Ground-state bootstrap of two coupled Kerr oscillators

Bosonic modes a and b have, with no cut-off on the number of quanta,
  H = a†²a² − a†a + 0.5b†²b² − b†b + 0.5(a†b† + ab).
Bound its lowest eigenvalue E₀ on both sides.

Bounds, including derived ones, are rounded outwards (lower ones down, upper ones up). Widths and growth factors come from the printed numbers.

H conserves a†a − b†b. Means are taken in a ground state, averaged over all phase rotations that fix H and complex conjugation, so they are real. The equations of motion are
  [a, H] = 2a†a² − a + 0.5b†
  [b, H] = b†b² + 0.5a† − b
Stationarity, ⟨[O, H]⟩ = 0, gives
  O = ab: 2⟨a†a²b⟩ + ⟨b†ab²⟩ + 0.5⟨a†a⟩ − 2⟨ab⟩ + 0.5⟨b†b⟩ + 0.5 = 0
No operator lowers the ground energy, so ⟨O†[H, O]⟩ ≥ 0:
  O = a: −2⟨a†²a²⟩ + ⟨a†a⟩ − 0.5⟨ab⟩ ≥ 0
  O = a†: 2⟨a†²a²⟩ + 3⟨a†a⟩ + 0.5⟨ab⟩ − 1 ≥ 0
  O = b: −⟨b†²b²⟩ − 0.5⟨ab⟩ + ⟨b†b⟩ ≥ 0
  O = b†: ⟨b†²b²⟩ + 0.5⟨ab⟩ + ⟨b†b⟩ − 1 ≥ 0
  O = a†a: −0.5⟨ab⟩ ≥ 0
  O = a†b: 2⟨a†²b†a²b⟩ − ⟨a†b†²ab²⟩ − 0.5⟨a†a²b⟩ + 4⟨a†b†ab⟩ + 0.5⟨b†ab²⟩ − ⟨b†²b²⟩ − ⟨ab⟩ ≥ 0

For a short certificate, H equals −3 + Σ v†Gv, where the positive pivots of G's Gaussian elimination show that it is a sum of squares:
  v = (ab, b†b, a†a, a†b†, 1), G = [0.115, −0.0911, −0.2362, −0.046, 0.552; −0.0911, 0.49218, −0.1127, 0.065, −0.77248; −0.2362, −0.1127, 0.718, 0.0782, −0.9142; −0.046, 0.065, 0.0782, 0.0215, −0.2474; 0.552, −0.77248, −0.9142, −0.2474, 2.96286], pivots ≈ 0.12, 0.42, 0.019, 2.6×10⁻⁴, 0.024
    v†Gv = 0.718a†²a² − 0.158(a†²b†a + a†a²b) − 0.046(a†²b†² + a²b²) − 0.0889a†b†ab − 0.0261(a†b†²b + b†ab²) + 0.49218b†²b² − 1.0889a†a + 0.4478(a†b† + ab) − 1.03128b†b + 2.98436
  v = (a², b†a, b†²), G = [0.282, 0.158, 0.046; 0.158, 0.0889, 0.0261; 0.046, 0.0261, 0.00782], pivots ≈ 0.28, 3.8×10⁻⁴, 3.2×10⁻⁵
    v†Gv = 0.282a†²a² + 0.158(a†²b†a + a†a²b) + 0.046(a†²b†² + a²b²) + 0.0889a†b†ab + 0.0261(a†b†²b + b†ab²) + 0.00782b†²b² + 0.0889a†a + 0.0522(a†b† + ab) + 0.03128b†b + 0.01564
So E₀ ≥ −3.

By themselves, squares O†O with O above degree 2 add nothing, since their leading terms can't cancel. They count in the rows that impose both ⟨O†O⟩ ≥ 0 and ⟨O†[H, O]⟩ ≥ 0. The table has the least and greatest ⟨H⟩ that the constraints allow, for all O up to a degree, from exactly checked semidefinite duals. The width between them is relative to 1.23, the best upper bound's gain over the best coherent state, whose energy is about −1.639.

constraints | free moments | lower | upper | width | seconds
squares only | 9 | −2.972 | none | — | 0.05
both, degree 2 | 14 | −2.971 | −0.92 | 1.7 | 0.08
both, degree 3 | 23 | −2.964 | −2.48 | 0.39 | 0.2
both, degree 4 | 34 | −2.8747 | −2.832 | 0.035 | 0.5
both, degree 5 | 47 | −2.87287393 | −2.87287392 | 8.1×10⁻⁹ | 3

A trial state with 30 oscillator states a mode gives E₀ ≤ −2.87287392. With constraints left out at degree 4, each bound's distance from the opposite end of the best interval, [−2.87287393, −2.87287392], grows by the factor in brackets:

restriction | lower | upper
O above degree 2 only annihilates | −2.962 (×49) | −1.57 (×32)
O above degree 2 has at most one creation operator | −2.948 (×41) | −2.33 (×13)
no O above degree 2 mixes modes | −2.954 (×44) | −1.63 (×30)
⟨O†[H, O]⟩ ≥ 0 only to degree 3, stationarity kept | −2.8756 (×1.5) | −2.832 (×1.0)
⟨O†O⟩ only to degree 3 | −2.919 (×25) | −2.73 (×3.5)

With ⟨H⟩ at most the trial state's energy, the constraints bound other means, beside uncertified values.

mean of | certified at degree 4 | an optimum with squares only
a†a | [1.091, 1.137] | 1.26
b†b | [1.95, 2.10] | 1.78
a†²a² | [0.406, 0.471] | 0.59
a†b† + ab | [−2.783, −2.748] | −2.71
a†b†ab | [2.514, 2.591] | 2.50

The best coherent state, rounded to a = −0.9 and b = 1.2, gives E₀ ≤ −1.637. On the Fock states |0, 1⟩, |1, 2⟩, |2, 3⟩, |3, 4⟩, |4, 5⟩,
  H = [−1, 0.5√2, 0, 0, 0; 0.5√2, −2, 0.5√6, 0, 0; 0, 0.5√6, 0, √3, 0; 0, 0, √3, 5, √5; 0, 0, 0, √5, 13],
and the vector (−0.38, 1, −0.49, 0.11, −0.02) gives E₀ ≤ −2.87251. The ratio ⟨a†²a²⟩/⟨a†a⟩² is in [0.314, 0.396], so the number distribution is narrower than Poisson's. The covariance of a†a and b†b is positive, in [0.12, 0.47].